Uncertainty principles compared for a three-term power-law potential in three dimensions

A particle in three dimensions has H = −∇² + V with V = r³/2 + r²/2 − 16/r (ħ²/2m = 1). E₀ is its lowest energy with angular momentum ℓ = 3. Find which inequalities for the kinetic energy T bound E₀, and how well.

Bounds are rounded outwards (lower ones down, upper ones up). Gaps and percentages come from the rounded numbers as printed.

Writing ψ = r³Yf(r), with Y a spherical harmonic, makes f a radial function in 9 dimensions, with ∇²f = f″ + 8f′/r and weight r⁸.

The radial field r^q has divergence (q + 8)r^(q − 1), so Cauchy–Schwarz gives 4T⟨r^(2q)⟩ ≥ (q + 8)²⟨r^(q − 1)⟩². The power means ⟨r^k⟩^(1/k) grow with k.

Hardy, q = −1. T ≥ (49/4)⟨1/r²⟩, so H ≥ U = r³/2 + r²/2 − 16/r + 49/(4r²), and
  r²(U + 49/15) = r⁵/2 + r⁴/2 + 49r²/15 − 16r + 49/4 = (r − 6/5)²(r³/2 + 17r²/10 + 84r/25 + 2581/375) + 2(r − 27/25)² + 77/12500 ≥ 0
gives E₀ ≥ −49/15 > −3.27.

Coulomb, q = 0. With s = 1/⟨1/r⟩, T ≥ 16/s², while ⟨r³⟩ ≥ s³, ⟨r²⟩ ≥ s² and ⟨1/r⟩ = 1/s. So ⟨H⟩ ≥ F = s³/2 + s²/2 − 16/s + 16/s², and
  s²(F + 1) = s⁵/2 + s⁴/2 + s² − 16s + 16 = (s − 4/3)²(s³/2 + 11s²/6 + 4s + 15/2) + (49/54)(s − 12/7)² ≥ 0
gives E₀ ≥ −1.

Heisenberg, q = 1. With s = √⟨r²⟩, T ≥ 81/(4s²). But ⟨1/r⟩ ≥ 1/s points the wrong way for −16/r, so the minimum of s³/2 + s²/2 − 16/s + 81/(4s²), about 1.146, is not shown to be a bound. Numerically it lies above E₀.

Sharing T. A share α holds off the attraction, as αT − 16⟨1/r⟩ ≥ −4/α by q = 0, and the rest uses q = 1, with s = √⟨r²⟩ and T ≥ 81/(4s²). The best share is near 0.65. For α = 2/3 the rest is at least F = s³/2 + s²/2 + 27/(4s²), and
  s²(F − 231/40) = s⁵/2 + s⁴/2 − 231s²/40 + 27/4 = (s − 29/20)²(s³/2 + 39s²/20 + 3683s/800 + 369/250) + 2(s − 27/20)² + 13s/12800 + 171/100000 ≥ 0
gives E₀ ≥ −6 + 231/40 = −9/40 > −0.23.

Upper bound. The mean energy of any trial state is at least E₀. The state f = e^(−a²r²/2) has ⟨rⁿ⁺²⟩/⟨rⁿ⟩ = (n + 9)/(2a²) and ⟨r⟩ = 128/(35√π·a), and kinetic energy 9a²/2. So ⟨H⟩ = 9a²/2 + 64/(7√π·a³) + 9/(4a²) − 512a/(35√π), which has a minimum near a = 1.46, and a = 3/2 gives E₀ ≤ 81/8 + 512/(189√π) + 1 − 768/(35√π) < 0.28.

So −0.23 ≤ E₀ ≤ 0.28, a gap of 5.2% of the kinetic energy (9.78). Numerically (uncertified) E₀ ≈ 0.125. On the same scale the lower bounds −3.27, −1.00 and −0.23 miss it by 35%, 12% and 3.6%, and the upper by 1.6%.